The vertical singlet–triplet gap of 5-hydroxyindole, by partitioning

5-Hydroxyindole, C₈H₇NO, has the SMILES Oc1ccc2[nH]ccc2c1, whose order numbers its heavy atoms. It is held planar, with these (y, z) in Å: O1 (0.64, −3.27), C2 (0.25, −1.95), C3 (−1.15, −1.72), C4 (−1.65, −0.42), C5 (−0.73, 0.63), N6 (−0.94, 2.00), C7 (0.29, 2.64), C8 (1.29, 1.71), C9 (0.67, 0.42), C10 (1.16, −0.91), H on O1 (1.61, −3.31). The other hydrogens lie on the outer bisectors, with C–H = 1.09 Å and N–H = 1.01 Å. Ĥ is the Coulomb Hamiltonian of 8 of its 12 valence π electrons (62 electrons in all are frozen) in 8 orbitals: π₃² π₄² π₅² π₆² of Hartree–Fock (RHF) in 6-31G, and the 4 virtual π combinations closest to the STO-3G space. Its rounded integrals define a finite-basis problem, not the continuum one. Energies are in mEh, with totals counted from E(RHF) = −436.152 Eh. The Fock levels are π₃ −443 (20% on O1), π₄ −388 (26% on C8), π₅ −288 (24% on C10), π₆ −285 (24% on C3), π₇ 200 (22% on C4), π₈ 259 (33% on C2), π₉ 333 (33% on C8) and π₁₀ 472 (21% on C9). Percentages are uncertified weights of orbitals on atoms and, below, of vectors in excitations i → a of the RHF determinant (only the largest are listed). The active orbitals are then relaxed to minimize the mean energy of the two states below (CASSCF), and keep their names.

Bound G = E(triplet) − E(singlet) between the lowest states of each spin in these orbitals (labels in Cs), from growing sets of perturbatively selected configurations. Bounds are rounded outwards. Widths are taken from the printed bounds; other table entries, intermediate steps and diagnostics use unrounded values.

As an exception, the bounds on G come from the printed bounds on the two energies. The Ritz bound U is rounded up.

Each set starts from the heaviest configuration in its spin's lowest state, as found by an untimed diagonalization. The kept configurations give a Ritz bound U, with residual r. Replacing Ĥ's block among the others by anything smaller gives a lower bound, as a small Schur complement. Two choices are a flat floor q, and a scaled diagonal U + κ(D − U), with D each configuration's mean energy. The best q and κ are found from that whole block, and proved by Cholesky factorizations. For small r, the scaled bound is usually about U − e₂/κ, where e₂ = Σr²/(D − U) is the second-order correction.

The singlet (1764 ¹A′ states) starts from RHF's occupations. Its largest second-order terms are 9.30 (π₅ π₆ → π₇ π₈), 5.02 (π₆² → π₇²) and 4.31 (π₅² → π₇²). With a residual norm of 234.26 and q = 106, the flat bound is 53.73 − √(52.27² + 234.26²) > −186.4.
kept | ms | U | ‖r‖ | q | flat bound | e₂ | κ | scaled bound | state that limits κ
1 | 3000 | 1.5 | 234 | 106 | −186.4 | 74.9 | 0.23 | −161.6 | 24% π₅ → π₇
6 | 2700 | −16.9 | 209 | 108 | −173.0 | 51.9 | 0.26 | −142.8 | 23% π₅ → π₇
29 | 1700 | −47.3 | 158 | 115 | −154.6 | 26.4 | 0.32 | −118.7 | 19% π₆ → π₇
107 | 1600 | −71.5 | 90.6 | 189 | −110.9 | 6.00 | 0.50 | −85.2 | 7.7% π₆ → π₇
312 | 2000 | −76.3 | 58.5 | 307 | −87.5 | 2.16 | 0.55 | −80.8 | 1.4% π₃² π₄ → π₇ π₈ π₉
794 | 2600 | −78.48 | 25.7 | 428 | −80.03 | 0.376 | 0.67 | −79.10 | 2.6% π₅² π₆² → π₇ π₈² π₁₀
With 312 kept, the scaled bound is 1.9 under the uncertified −78.906, and the flat one 8.6. Plain U − e₂ is no bound: with 1 kept it gives −73.4, above that −78.906.

The triplet (2352 ³A′ states) starts from π₆ → π₇. Left outside is a state that is 61% π₅ → π₇, too low for a useful κ. With a residual norm of 214.77 and q = 75, the flat bound is 122.05 − √(47.05² + 214.77²) ≈ −97.9.
kept | ms | U | ‖r‖ | q | flat bound | e₂ | κ | scaled bound | state that limits κ
1 | 5400 | 169.1 | 215 | 75 | −97.9 | – | – | – | 61% π₅ → π₇
7 | 2500 | 141.1 | 222 | 138 | −86.9 | – | – | – | 78% π₅ → π₈
38 | 4100 | 111.8 | 194 | 207 | −49.0 | 46.2 | 0.23 | −13.2 | 35% π₃ → π₇
131 | 6200 | 84.1 | 149 | 322 | 0.6 | 22.0 | 0.42 | 32.2 | 20% π₅ π₆ → π₇²
399 | 3400 | 65.1 | 91.4 | 477 | 41.0 | 6.47 | 0.52 | 51.0 | 1.9% π₃ π₄ π₅ π₆ → π₇ π₈² π₉
1064 | 6500 | 58.8 | 44.0 | 582 | 54.4 | 1.21 | 0.65 | 56.7 | 1.4% π₃² π₄ → π₉² π₁₀
With 399 kept, the scaled bound is 6.4 under the uncertified 57.358, and the flat one 16. Plain U − e₂ is no bound: with 38 kept it gives 65.6, above that 57.358. Ignoring the signs outside the kept 399, as Gershgorin's discs do, would cut κ from 0.52 to −1.47.

Row by row, with the better lower bound, G lies in [−99.4, 330.7], [−70.0, 283.9], [34.1, 230.5], [103.7, 169.3], [127.3, 145.9] and [135.18, 137.90]. The last is [3.678, 3.753] eV, with a width of 2.0% of the uncertified |G| = 136.3 mEh. In this space the singlet is lower, as row 3 is the first to show.